A moment hierarchy for spins 1/2 on a fullerene cage of 12 pentagons and 6 hexagons

All 32 sites have spin s = 1/2. H = Σ J Sᵢ·Sⱼ over 48 bonds:
J = 1 on the path 1–2–…–32, 1–5, 1–16, 2–14, 3–11, 4–8, 6–18, 7–29, 9–28, 10–26, 12–25, 13–23, 15–22, 17–21, 19–30, 20–32, 24–32, 27–31
It has 4.3×10⁹ states and 6 site symmetries. Enclose its ground-state energy E₀.

Bounds are rounded outwards (lower ones down, upper ones up). Gaps and percentages come from the printed bounds.

Luttinger–Tisza. As a matrix, J + diag(μ) ⪰ 0 for μ = 2.35 on {1,2,7,8,10,13,17,21,23,26,30,31}, 2.86 on {3,6,11,18,24,32}, 2.43 on {4,5,12,19,20,25}, 2.54 on {9,14,16,22,27,29} and 2.17 on {15,28}. Then H + ½Σ μSᵢ² is a sum of squares, and E₀ ≥ −½Σ μ s(s+1) = −½(12×2.35×0.75 + 6×2.86×0.75 + 6×2.43×0.75 + 6×2.54×0.75 + 2×2.17×0.75) ≥ −29.820. With s² instead, unentangled states have ⟨H⟩ ≥ −9.940.

Or split H into solvable pieces and their symmetry images, and add up the minima. S(A) sums the spins on the sites A:
  0.5 S₁·S(2,5,16) ≥ −0.5×(1/2)×(3/2 + 1) = −0.625 [6 images]
  0.5 S₂·S(1,3,14) ≥ −0.5×(1/2)×(3/2 + 1) = −0.625 [6 images]
  0.5 S₃·S(2,4,11) ≥ −0.5×(1/2)×(3/2 + 1) = −0.625 [6 images]
  0.5 S₄·S(3,5,8) ≥ −0.5×(1/2)×(3/2 + 1) = −0.625 [6 images]
  0.5 S₉·S(8,10,28) ≥ −0.5×(1/2)×(3/2 + 1) = −0.625 [6 images]
  0.5 S₁₅·S(14,16,22) ≥ −0.5×(1/2)×(3/2 + 1) = −0.625; likewise S₂₈·S(9,27,29)
Pairs in several pieces get their full J: 2×0.5 = 1 on 1–2, 1–5, 1–16, 2–3, 2–14, 3–4, 3–11, 4–5, 9–28 (and pairs equivalent by symmetry). So E₀ ≥ −6×0.625 − 6×0.625 − 6×0.625 − 6×0.625 − 6×0.625 − 2×0.625 = −20. Luttinger–Tisza's optimum would make 0.5 S₃·S(2,4,11) ≈ −1.07, below its minimum.

Singlets on 1–16, 2–14, 3–11, 4–8, 5–6, 7–29, 9–10, 12–13, 15–22, 17–21, 18–19, 20–32, 23–24, 25–26, 27–28, 30–31 give E₀ ≤ −16×0.75 = −12.

Matrix-product states of spin 0 keeping 10, 30, 100 and 300 multiplets (37 s) certify E₀ ≤ −15.047, −15.618, −15.925 and −15.967. From below, minimize ⟨H⟩ over moments that obey ⟨O†O⟩ ≥ 0 for O in a growing span of operators, and two commutator conditions that any ground state meets. Quadratics are Sᵢ·Sⱼ, Sᵢ×Sⱼ and the symmetric traceless tensors SᵢᵃSⱼᵇ. Gaps are relative to the best trial energy, −15.967:
  the identity and the 32 spins, which is Luttinger–Tisza with the best μ (91 moments, <0.1 s): E₀ ≥ −29.809, gap 87%
  + quadratics on the 48 bonds (643 moments, 0.5 s): E₀ ≥ −18.068, gap 13%
  + ⟨[H, Sᵢ·Sⱼ×Sₖ]⟩ = 0 on connected sites, where it needs no new moments (643 moments, 0.3 s): no gain at this precision
  + ⟨[O†, [H, O]]⟩ ≥ 0 on bonds (659 moments, 0.6 s): E₀ ≥ −17.500, gap 9.6%
So −0.5469 ≤ E₀/32 ≤ −0.4989. Entanglement gains at least −9.94 + 15.967 = 6.027, and the enclosure's width, 1.533, is 25% of that.

The quadratics gain 11.741 in reaching −18.068. That bound barely changes without Sᵢ·Sⱼ, falls to −20.621 (22% of the gain lost) without Sᵢ×Sⱼ and barely changes without the tensors.

Uncertified mean ⟨Sᵢ·Sⱼ⟩ in the last relaxation (trial state in brackets), for 57 of the 496 pairs:
  distance 1: −0.352 (−0.118) on 6 pairs like 1–2, −0.360 (−0.494) on 6 pairs like 1–5, −0.376 (−0.362) on 6 pairs like 1–16, −0.367 (−0.415) on 6 pairs like 2–3, −0.368 (−0.407) on 6 pairs like 2–14, −0.380 (−0.348) on 6 pairs like 3–4, −0.380 (−0.325) on 3 pairs like 3–11
  distance 2: 0.069 (0.019) on 6 pairs like 1–3
  distance 3: −0.179 (−0.159) on 6 pairs like 1–7
  distance 4: 0.005 (0.024) on 6 pairs like 1–9
The pieces' gap of 25% arises as the trial state's unrounded correlations give 0.5 S₁·S(2,5,16) ≈ −0.49 against −0.625, 0.5 S₂·S(1,3,14) ≈ −0.47 against −0.625, 0.5 S₃·S(2,4,11) ≈ −0.54 against −0.625, 0.5 S₄·S(3,5,8) ≈ −0.49 against −0.625, 0.5 S₉·S(8,10,28) ≈ −0.53 against −0.625 and 0.5 S₁₅·S(14,16,22) ≈ −0.43 against −0.625.

With ⟨H⟩ at most the trial energy, quadratics and commutators certify that in any ground state ⟨Sᵢ·Sⱼ⟩, averaged over the 6 pairs like 1–2, is in [−0.642, 0.164], which leaves its sign open. Likewise S(S+1) ≤ 41.6, so the total spin is at most 5.